Do 5pσ and 5gπ cross in SiH¹⁴⁺?

An electron in ℝ³ has H = −½Δ − 14/r_A − 1/r_B in atomic units, with A and B fixed R apart. In ξ = (r_A+r_B)/R and η = (r_B−r_A)/R, the level 5pσ has axial angular momentum m = 0, 3 nodes in ξ and one node in η, and 5gπ has m = 1, no node in ξ and 3 nodes in η (the names are those of the united atom). Are their energies E(R) ever equal?

Bounds are rounded outwards (lower ones down, upper ones up). The column "apart by at least" and the percentage come from the printed bounds.

5pσ starts from charge 15's 5p as −9/2 − (84/25)R². 4sσ and 5pσ never cross, so at large R they end at −49/8 (n = 4 on A) and −98/25 (n = 5 on A), 5pσ with parabolic numbers n₁ = 3, n₂ = 1. There it is about −98/25 − 1/R + 15/(14R²).
5gπ starts from charge 15's 5g as −9/2 − 0.06182R². 2pπ, 3dπ, 4fπ and 5gπ never cross, so at large R they end at −49/2 (n = 2 on A), −98/9 (n = 3 on A), −49/8 (n = 4 on A) and −98/25 (n = 5 on A), 5gπ with parabolic numbers n₁ = 0, n₂ = 3. There it is about −98/25 − 1/R − 45/(28R²).
These series put 5pσ lower at small R and 5gπ lower at large R.

With E = −2p²/R², 2r_Ar_B(H−E) is the sum of X = −∂(ξ²−1)∂ + m²/(ξ²−1) + p²(ξ²−1) − 15Rξ on ξ > 1 and Y = −∂(1−η²)∂ + m²/(1−η²) + p²(1−η²) − 13Rη on |η| < 1. 5pσ pairs X's fourth eigenvalue α with Y's second β, and 5gπ the lowest with the fourth. As α + β grows with p and vanishes at the level, a level is above a trial energy exactly when its α + β > 0 there. On Laguerre and Legendre series, X and Y are diagonal plus a sum of squares. Dropping the squares beyond a cut gives exact floors under α and β, and zeroing the coefficients beyond it gives ceilings.
At R = 0.3 and p = 0.4505, 5pσ has α ≤ −2.743 and β ≤ 2.722, so α + β ≤ −0.021; 5gπ has α ≥ −20.168 and β ≥ 20.189, so α + β ≥ 0.021. So 5pσ < −2(0.4505/0.3)² < 5gπ.
At R = 0.4 and p = 0.6, 5pσ has α ≥ −2.84 and β ≥ 2.87, so α + β ≥ 0.03; 5gπ has α ≤ −20.38 and β ≤ 20.34, so α + β ≤ −0.04. So 5gπ < −2(0.6/0.4)² < 5pσ.
Hence they cross between 0.3 and 0.4. At 0.4, cuts at N Laguerre and L Legendre terms give:
N | L | 5gπ | 5pσ | apart by at least | time
5 | 5 | [−4.59, −4.50] | [−6.59, −4.48] | overlap | 10 ms
6 | 5 | [−4.59, −4.50] | [−5.88, −4.48] | overlap | 10 ms
7 | 5 | [−4.59, −4.50] | [−5.34, −4.48] | overlap | 20 ms
8 | 5 | [−4.59, −4.50] | [−4.90, −4.48] | overlap | 30 ms
10 | 5 | [−4.589, −4.505] | [−4.487, −4.484] | 0.018 | 30 ms
10 | 7 | [−4.5100, −4.5099] | [−4.4844, −4.4843] | 0.0255 | 30 ms

Bisecting [0.3, 0.4], with cuts that enclose each level to 1/30 of their difference before rounding:
R | 5pσ | 5gπ | lower | N, L (each the larger of the two levels')
0.35 | [−4.5028, −4.5026] | [−4.5077, −4.5076] | 5gπ | 11, 7
0.32 | [−4.5136, −4.5135] | [−4.5064, −4.5063] | 5pσ | 11, 7
0.34 | [−4.50636, −4.50634] | [−4.50720, −4.50717] | 5gπ | 11, 7
0.33 | [−4.5100, −4.5099] | [−4.5068, −4.5067] | 5pσ | 11, 7
0.335 | [−4.5082, −4.5081] | [−4.5070, −4.5069] | 5pσ | 11, 7
0.338 | [−4.507067, −4.507066] | [−4.507097, −4.507096] | 5gπ | 11, 8
0.336 | [−4.50781, −4.50779] | [−4.50703, −4.50701] | 5pσ | 11, 7
0.337 | [−4.50743, −4.50742] | [−4.50706, −4.50705] | 5pσ | 11, 8
A crossing lies in [0.337, 0.338], a range of 0.30%. The product RE falls as R grows, by the virial theorem, so the energy there is between 0.338×(−4.5071)/0.337 ≥ −4.521 and 0.337×(−4.5074)/0.338 ≤ −4.494, using long cuts for 5pσ's floor at 0.338 and its ceiling at 0.337.

There, uncertified, 5pσ has kinetic energy 4.38, ⟨ξ⟩ = 4.13 and ⟨η⟩ = −0.06 in its eigenfunctions of X and Y, and 5gπ has 4.52, 8.86 and −0.05, so the slopes differ by 0.14/0.337 ≈ 0.42.

Since RE falls, on a stretch [x, y] the difference 5pσ − 5gπ is at least (y × 5pσ's floor at y − x × 5gπ's ceiling at x)/y:
on [0.777, 0.8], (0.777×4.53 − 0.8×4.38)/0.8 ≥ 0.0197;
on [0.756, 0.777], (0.756×4.53 − 0.777×4.38)/0.777 ≥ 0.0275;
on [0.736, 0.756], (0.736×4.53 − 0.756×4.39)/0.756 ≥ 0.0201;
on [0.718, 0.736], (0.718×4.53 − 0.736×4.39)/0.736 ≥ 0.0292;
on [0.701, 0.718], (0.701×4.53 − 0.718×4.4)/0.718 ≥ 0.0227;
on [0.685, 0.701], (0.685×4.52 − 0.701×4.4)/0.701 ≥ 0.0168;
on [0.67, 0.685], (0.67×4.52 − 0.685×4.4)/0.685 ≥ 0.0210;
on [0.4, 0.4004], (0.4×4.509 − 0.4004×4.485)/0.4004 ≥ 0.0194.
With 48 more such stretches, not shown, that excludes a crossing from 0.4 to 0.8.